Be³⁺ beside a point charge of −3 at a separation of 3, lowest π state: a lower bound from the local energy, built term by term

An electron moves around two fixed point charges on the z axis: A, of charge 4, at z = −1.5, and B, of charge −3, at z = 1.5. Its distances are a from A and b from B. E is the lowest level with angular momentum 1 about the z axis. In atomic units, without the constant Coulomb energy between A and B,
  H = −∇²/2 + V, with V = 3/b − 4/a.
A large variational calculation gives E ≈ −1.06624 (computed), and the continuum for this symmetry starts at 0. The task is to prove a lower bound without a basis set.

Use the prolate spheroidal coordinates λ = (a + b)/3 and μ = (a − b)/3, and let p = λ² − μ², so that λ ≥ 1, −1 ≤ μ ≤ 1 and V = 14μ/(3p) − 2λ/(3p). The lowest state is unique and has no nodes beyond those that its symmetry forces, so it is χ times a function of λ and μ, where χ = x + iy. As ∇²χ = 0, ∇²(χf) = χΔf, where Δf = ∇²f + 2∇χ·∇f/χ. Then
  |∇λ|² = 4(λ² − 1)/(9p), |∇μ|² = 4(1 − μ²)/(9p), ∇λ·∇μ = 0, Δλ = 16λ/(9p), Δμ = −16μ/(9p).

The local energy of φ = χ exp(−S) is
  W = Hφ/φ = V + ΔS/2 − |∇S|²/2.
For any state ψ of this form, integration by parts gives ⟨ψ|H − W|ψ⟩ = ∫|∇ψ − ψ∇φ/φ|²/2 ≥ 0, so E ≥ inf W (Barta's inequality). Here S must be finite inside the region. It may have cusps, but no kink across a surface, which would add a delta function to W. W is concave in the coefficients of S, so optimizing them is a convex problem with one constraint for each configuration, and only a few constraints are active. Adding a multiple of f to S changes W at the rate Δf/2 − ∇S·∇f. It can raise the best bound by at most its coefficient times the sum of these rates, weighted by the active constraints' Lagrange multipliers. Limits are for ε → 0⁺. Where W diverges, the constraint is that its leading coefficient is not negative, and the rates are those of that coefficient. The rates use the printed coefficients. Multipliers and optimized values are only computed. The multipliers add up to 1, apart from those where W diverges, and negligible ones are left out. “Proved” means that W ≥ the bound, with its denominators cleared, was verified rigorously for all configurations by Bernstein subdivision. Proved bounds are rounded down, and the gaps and their percentages come from the bounds and E as printed.

Start with S = αλ + βμ, for which
  W = −2α²(λ² − 1)/(9p) − 2β²(1 − μ²)/(9p) + 2(4α − 3)λ/(9p) + 2(21 − 4β)μ/(9p).
With β = 3.4 and α = 2.64, E ≥ −1.56 is proved, which leaves a gap of 0.49 to the computed E.
At the optimum, the active constraints are:
  (1) λ = 1/ε + 1, μ = 0 (far away, in the midplane): W → −2α²/9, multiplier 0.63
  (2) λ = 1, μ = −0.75 (between A and B, 0.38 from A): W = −2β²/9 + 128α/63 + 32β/21 − 200/21, multiplier 0.37
Constraint (1) lies on λ = 1/ε + 1, where
  W → −2α²/9.

Each new term comes from a scan of simple ones, with constants sized from the variational wave function. Every candidate in turn is added, with all the coefficients roughly optimized, and one is picked by how much of the gap it closes, with a penalty for a long Δf. The other candidates shown are sampled afterwards, favouring those that gain, but leaving out any that beat it or nearly tie. Pairs of the candidates shown are tried too, though some may be skipped. A pair is kept only if it looks clearly better than those tried that include the term picked and have no tiny coefficient. The search also tries dropping a term that it added earlier, or changing any constant in it. These tries are reported only when they are adopted.

Round 1. About 40 candidates are tried for a term γf, including these:
  f = ln(λ² + μ²), Δf = 8(2 + 3λ² + 3μ²)/(9(λ² + μ²)²).
  f = ln(3 + λ + μ), Δf = (16(λ − μ)/(3 + λ + μ) + 4(μ² − λ²)/(3 + λ + μ)²)/(9p).
  f = ln(1.5 − μ), Δf = (16μ/(1.5 − μ) − 4(1 − μ²)/(1.5 − μ)²)/(9p).
  f = ln(2 + λ), Δf = (16λ/(2 + λ) − 4(λ² − 1)/(2 + λ)²)/(9p).
  f = μ⁶, Δf = 8(5μ⁴ − 9μ⁶)/(3p).
With all the coefficients optimized again:
  f | rates at (1), (2) | weighted sum | best γ | bound
  ln(λ² + μ²) | 0, 2.7 | 1.0 | 0.41 | −1.19
  ln(3 + λ + μ) | 0, 0.61 | 0.23 | 3.5 | −1.15
  ln(1.5 − μ) | 0, −0.050 | −0.019 | −1.9 | −1.52
  ln(2 + λ) | 0, 0.68 | 0.25 | 2.7 | −1.10
  μ⁶ | 0, 2.1 | 0.78 | 0.017 | −1.54
Keep ln(2 + λ), so that S = αλ + βμ + γ ln(2 + λ).
With γ = 2.7, β = 3.23 and α = 1.97, E ≥ −1.1 is proved, which leaves a gap of 0.034.
At the optimum, the active constraints are:
  (1) λ = 1.61, μ = −0.74 (1.3 from A): multiplier 0.89
  (2) λ = 1, μ = −0.74 (between A and B, 0.39 from A): multiplier 0.11
Constraint (2) lies on λ = 1, where
  W = −2β²/9 + 2(12α + 4γ − 9)/(27(1 − μ²)) + 2(21 − 4β)μ/(9(1 − μ²)).

Round 2. About 30 candidates are tried for a term δf, including these:
  f = 1/(3 − μ), Δf = (8(1 − μ²)/(3 − μ)³ − 16μ/(3 − μ)²)/(9p).
  f = ln(λ² + μ²).
  f = μ³, Δf = 8(μ − 3μ³)/(3p).
  f = λ/(0.5 + λ), Δf = (16λ/(0.5 + λ) + 8(1 − 3λ²)/(0.5 + λ)² + 8(λ³ − λ)/(0.5 + λ)³)/(9p).
With all the coefficients optimized again:
  f | rates at (1), (2) | weighted sum | best δ | bound
  1/(3 − μ) | 0.0022, 0.0098 | 0.0030 | 11 | −1.069
  ln(λ² + μ²) | −0.30, 2.6 | 0.019 | no gain (meaning under about 1% of what is left to gain)
  μ³ | −0.21, −0.96 | −0.29 | −0.072 | −1.079
  λ/(0.5 + λ) | −0.0455, 0.437 | 0.0076 | 0.36 | −1.096
Keep 1/(3 − μ), so that S = αλ + βμ + γ ln(2 + λ) + δ/(3 − μ).
With δ = 11.44, γ = 2.64, β = 2.454 and α = 1.9512, E ≥ −1.0691 is proved, which leaves a gap of 0.0029.
At the optimum, the active constraints are:
  (1) λ = 1.62, μ = −0.6 (1.5 from A): multiplier 0.5
  (2) λ = 1.62, μ = −1 (on the axis, 0.93 from A): multiplier 0.35
  (3) λ = 1, μ = −0.6 (between A and B, 0.60 from A): multiplier 0.15
Constraint (2) lies on μ = −1, where
  W = 8γλ/(9(2 + λ)(λ² − 1)) − 2γ/(9(2 + λ)²) + (16β + δ − 84)/(18(λ² − 1)) + 2(4α − 3)λ/(9(λ² − 1)) − 2(α + γ/(2 + λ))²/9.

Round 3. Try other constants in the term ln(2 + λ), written as ln(k + λ):
  k = 0.3: −1.08017
  k = 1: −1.06719
  k = 5: −1.07191
Keep k = 1, so that S = αλ + βμ + γ ln(1 + λ) + δ/(3 − μ).
With δ = 11.44, γ = 1.286, β = 2.453 and α = 2.1914, E ≥ −1.06721 is proved, which leaves a gap of 0.00097.
At the optimum, the active constraints are:
  (1) λ = 1.4, μ = −0.6 (1.2 from A): multiplier 0.73
  (2) λ = 1.4, μ = −1 (on the axis, 0.60 from A): multiplier 0.21
  (3) λ = 1/ε + 1, μ = 1 (far away, on the axis, on the side of B): W → −2α²/9, multiplier 0.06

Round 4. About 25 candidates are tried for a term ηf, including these:
  f = ln(λ² + μ²).
  f = λ/(0.5 + λ).
  f = μ/(0.5 + λ), Δf = (−16μ/(0.5 + λ) − 16λμ/(0.5 + λ)² + 8μ(λ² − 1)/(0.5 + λ)³)/(9p).
  f = 1/(1.5 − μ), Δf = (8(1 − μ²)/(1.5 − μ)³ − 16μ/(1.5 − μ)²)/(9p).
  f = 1/(2 + μ), Δf = (16μ/(2 + μ)² + 8(1 − μ²)/(2 + μ)³)/(9p).
  f = μ/(2 + λ), Δf = (−16μ/(2 + λ) − 16λμ/(2 + λ)² + 8μ(λ² − 1)/(2 + λ)³)/(9p).
With all the coefficients optimized again:
  f | rates at (1), (2), (3) | weighted sum | best η | bound
  ln(λ² + μ²) | 0.169, −0.595, 0 | −0.0016 | no gain
  λ/(0.5 + λ) | −0.012, −0.021, 0 | −0.013 | −0.041 | −1.06668
  μ/(0.5 + λ) | −0.152, 0.446, 0 | −0.017 | −0.0048 | −1.06714
  1/(1.5 − μ) | −0.040, 0.15, 0 | 0.0023 | 0.29 | −1.06691
  1/(2 + μ) | 0.20, −0.93, 0 | −0.049 | −0.0071 | −1.06704
  μ/(2 + λ) | −0.0778, 0.268, 0 | −0.00051 | no gain
Keep λ/(0.5 + λ), so that S = αλ + βμ + γ ln(1 + λ) + δ/(3 − μ) + ηλ/(0.5 + λ).
With η = −0.04, δ = 11.45, γ = 1.3005, β = 2.4521 and α = 2.19092, E ≥ −1.0667 is proved, which leaves a gap of 0.00046.
At the optimum, the active constraints are:
  (1) λ = 1.54, μ = −0.6 (1.4 from A): multiplier 0.57
  (2) λ = 1.54, μ = −1 (on the axis, 0.81 from A): multiplier 0.3
  (3) λ = 1, μ = −0.6 (between A and B, 0.60 from A): multiplier 0.11
  (4) λ = 1/ε + 1, μ = 1 (far away, on the axis, on the side of B): W → −2α²/9, multiplier 0.02

Round 5. About 25 candidates are tried for a term ζf, including these:
  f = μ²/(5 + λ), Δf = (8(1 − 5μ²)/(5 + λ) − 16λμ²/(5 + λ)² + 8μ²(λ² − 1)/(5 + λ)³)/(9p).
  f = ln(1 + λ + μ), Δf = (16(λ − μ)/(1 + λ + μ) + 4(μ² − λ²)/(1 + λ + μ)²)/(9p).
  f = 1/(1.5 − μ).
  f = μ², Δf = 8(1 − 5μ²)/(9p).
The rates are left out, because not all their weighted sums are reliable.
With all the coefficients optimized again:
  f | best ζ | bound
  μ²/(5 + λ) | no gain
  ln(1 + λ + μ) | no gain
  1/(1.5 − μ) | 0.29 | −1.06641
  μ² | −0.016 | −1.06648
Keep 1/(1.5 − μ), so that S = αλ + βμ + γ ln(1 + λ) + δ/(3 − μ) + ηλ/(0.5 + λ) + ζ/(1.5 − μ).
With ζ = 0.3, η = −0.041, δ = 10.14, γ = 1.301, β = 2.48677 and α = 2.1906, E ≥ −1.066413 is proved, which leaves a gap of 0.00017.

In all, S = 2.1906λ + 2.48677μ + 1.301 ln(1 + λ) + 10.14/(3 − μ) − 0.041λ/(0.5 + λ) + 0.3/(1.5 − μ)
gives E ≥ −1.066413. The gap is 0.035% of the first one, and 0.016% of the binding energy. Optimized, all the terms give −1.066405, and leaving out one that was added earlier would give:
  without ln(1 + λ): −1.112
  without 1/(3 − μ): −1.0832
  without λ/(0.5 + λ): −1.06691